Young-diagram inequalities for the SU(3) chain of linked triangles

For each n ∈ ℤ, the sites aₙ, bₙ and cₙ have three states (colours), P swaps two sites, and

H = Σₙ [P(aₙ, bₙ) + P(bₙ, cₙ) + P(aₙ, cₙ) + P(cₙ, aₙ₊₁)].

Bound the ground-state energy per cell, e, in exact rationals.

Bounds and percentage ranges are rounded outwards (lower ends down, upper ends up), but values after ≈ are rounded to the nearest. The gap and percentages come from the printed bounds.

Averaged over n, let x = ⟨P(aₙ, bₙ) + P(bₙ, cₙ)⟩/2, y = ⟨P(aₙ, cₙ)⟩ and z = ⟨P(cₙ, aₙ₊₁)⟩, so that e = 2x + y + z. A block here is two groups of sites, with one coupling inside each and one between them. The sum P(A) of all swaps in a group equals Σ(column − row) over the boxes of its Young diagram, which has at most three rows and is written by row lengths. The swaps across are P(A; B) = P(A ∪ B) − P(A) − P(B), and α⊗β → γ gives the diagrams of A, B and A ∪ B. A block's lowest level, averaged over its images under the lattice's symmetries, is a linear inequality on the means, and a linear program combines these.

Single bonds give x ≥ −1, y ≥ −1 and z ≥ −1, so e ≥ −2 − 1 − 1 = −4. Such blocks of three gain nothing in x, y and z alone.

Blocks of four sites:
- P(a₁, b₁, a₂; c₁) is least for [21]⊗[1] → [211], at −2 − 0 = −2, so x + y + z ≥ −2 (the last optimum had −3).
Then e = x + (x + y + z) ≥ −1 − 2 = −3. An optimal point is x = −1, y = −1, z = 0. Such blocks of five or six gain nothing in x, y and z alone.

All two-group blocks of up to six among seven consecutive sites (ordered a₁, b₁, c₁, a₂, …), with 12 unknowns, stay at −3.

From above, take products of antisymmetrized blocks. A swap is −1 inside one, and between blocks its mean is the chance of equal colours. Periods of 1, 2, 3 and 4 cells were searched.
- Single sites, repeated every cell: give colour 1 to a₁, colour 2 to b₁ and colour 3 to c₁. Then x = 0, y = 0 and z = 0, so e ≤ 0.
- Pairs, repeated every cell: antisymmetrize b₁c₁ in colours {1, 2}; give colour 3 to a₁. Then x = (0 − 1)/2 = −1/2, y = 0 and z = 0, so e ≤ −1.
- Up to three sites, repeated every cell: antisymmetrize a₁b₁c₁ in a singlet. Then x = −1, y = −1 and z = 1/3, so e ≤ −8/3 ≈ −2.6667.

Numerically, weighted clusters of 9 sites certify e ≥ −2.8343 (0.6 s for the best cluster tried), and a matrix-product state of bond dimension 32 certifies e ≤ −2.8305 (1 s). The gap between the rational bounds −3 and −8/3 is 0.333, about 8.0% of the best upper bound's depth below the infinite-temperature energy of 4/3. By the numerical bounds, the rational lower bound's own error is 49 to 51% of that gap.

The matrix-product state has x = −0.955, y = −0.911 and z = −0.009 (uncertified). Its excess over −3 is the sum of each inequality's slack times its multiplier:

inequality | slack | multiplier | product
x ≥ −1 | 0.045 | 1 | 0.045
x + y + z ≥ −2 | 0.125 | 1 | 0.125

These products, from the rounded means, add up to 0.170.

With coupling J on the z bonds, e = 2x + y + Jz. Other blocks then matter too:
- 2P(a₁, c₁; b₁) − P(a₁, c₁) is least for [11]⊗[1] → [111], at 2(−3 + 1) − (−1) = −3, tied with [2]⊗[1] → [21], so 4x − y ≥ −3.

J | optimal x, y, z | e ≥
0 to 6/5 | −1, −1, 0 | −3
6/5 to 4 | −4/5, −1/5, −1 | −9/5 − J